Quantum bond vibrations in a C₁₆H₁₂⁻ skeleton with two five-membered rings and one eight-membered ring

In a Su–Schrieffer–Heeger model without Coulomb terms, 17 π electrons in all, each of spin ½, move on 16 carbon atoms, bonded along 1–2–3–4–5–1, 3–11–10–9–8–7–6–4, 9–12–13–14–15–16–12. The one-electron matrix h has −t on each of the 18 bonds, and each t is the coordinate of its own untruncated oscillator, with the potential (t − 1)²/κ and the quantum ω. In units of an unstrained bond's hopping, κ = 0.8 and ω = 0.05. Enclose the ground energy E, counted from the free oscillators' zero-point energy.

Bounds are rounded outwards (lower ones down, upper ones up), and both terms of a bond's energy are rounded so as to lower it. The tables' gaps come from the printed numbers.

At t = 1, det(x + h) = (x² + x − 1)(x¹⁴ − x¹³ − 16x¹² + 15x¹¹ + 98x¹⁰ − 87x⁹ − 287x⁸ + 246x⁷ + 405x⁶ − 345x⁵ − 231x⁴ + 206x³ + 19x² − 23x − 1). The occupied Hückel levels are −2.351, −2.186, −1.695, −1.486, −1.066, −0.714, −0.618, −0.516, 0.043, the last singly, which before rounding give −21.222. A Lewis structure that doubles 1–5, 2–3, 4–6, 7–8, 9–12, 10–11, 13–14, at t = 1.8, gives E ≤ −7·2.8 = −19.6.

At any geometry the electrons' energy is at least −tr|X| + μ, with X = h − μ, and tr|X| ≤ tr(A + XA⁻¹X)/2 for every matrix A > 0. That is quadratic in the t's, so H lies above a set of softened harmonic oscillators. For μ = 0 and a diagonal A, each atom adds −A/2. A bond gains −ct², with c the mean of 1/A on its two atoms, and its ground energy is −c/(1 − κc) + (ω/2)(√(1 − κc) − 1).
A = 2.3, as in McClelland's bound, gives E ≥ −16·1.15 − 18(0.6667 + 0.0049) = −30.4888. Better, take A = 2.2 on the twelve atoms with two bonds and 2.6 on the four atoms with three bonds:
eight bonds of type 2–2: c = 5/11, 1 − κc = 7/11, energy −0.7143 − 0.0051
eight bonds of type 2–3: c = 60/143, 1 − κc = 95/143, energy −0.6316 − 0.0047
two bonds of type 3–3: c = 5/13, 1 − κc = 9/13, energy −0.5556 − 0.0042
So E ≥ −(12·2.2 + 4·2.6)/2 − 8·0.7194 − 8·0.6363 − 2·0.5598 = −30.3652.

From above, relaxing the bonds to t = 1 + κp, with p the bond order, moves the levels to −3.41, −3.19, −2.54, −2.24, −1.56, −1.03, −1.00, −0.78, −0.01, at an elastic cost of 5.155. From the unrounded levels, that determinant gives E ≤ −26.348, and mixing in states with one phonon and one electron–hole pair gives E ≤ −26.385 (40 ms). The tables give upper minus lower bound relative to the upper bound's gain over Hückel, here 5.163. The choice A = |X|, with μ at the Fermi level, makes the inequality exact at one geometry, but here μ lies on the half-filled level, so |X| is singular. The first two rows are worked above, and the last bound is a separate certificate with a full matrix A.
A | E ≥ | gap
a number | −30.4888 | 79%
by number of bonds | −30.3652 | 77%
optimized (0.3 s) | −26.703 | 6.2%

The optimized A leaves frequencies of 0.06 to 0.83 times ω. Against the determinant it loses 0.355, 48% of that in the potential's minimum and 52% in zero-point energy, while the phonon admixture gains 0.037. Uncertified:
bonds | relaxed t | mean t in the lower bound
1–2 | 1.48 | 1.49
1–5 | 1.54 | 1.53
2–3 | 1.53 | 1.51
3–4 | 1.34 | 1.34
3–11, 9–10 | 1.34 | 1.36
4–5 | 1.48 | 1.47
4–6 | 1.41 | 1.41
6–7 | 1.56 | 1.54
7–8 | 1.46 | 1.47
8–9 | 1.51 | 1.48
9–12 | 1.37 | 1.36
10–11 | 1.64 | 1.62
12–13, 12–16 | 1.44 | 1.44
13–14, 15–16 | 1.57 | 1.57
14–15 | 1.46 | 1.46

one change | range of relaxed t | E ≥, optimized A | E ≤ | gap
ω = 0.03 | as above | −26.629 | −26.371 | 5.0%
ω = 0.3 | as above | −27.517 | −26.537 | 18%
ω = 0.5 | as above | −28.076 | −26.634 | 27%
ω = 1 | as above | −29.323 | −26.827 | 45%
κ = 0.1 | 1.04 to 1.07 | −21.937 | −21.866 | 11%
κ = 0.2 | 1.09 to 1.15 | −22.621 | −22.510 | 8.6%
κ = 0.3 | 1.13 to 1.23 | −23.300 | −23.155 | 7.5%
κ = 1.2 | 1.46 to 2.01 | −29.467 | −28.981 | 6.3%
κ = 1.5 | 1.51 to 2.30 | −31.580 | −30.939 | 6.6%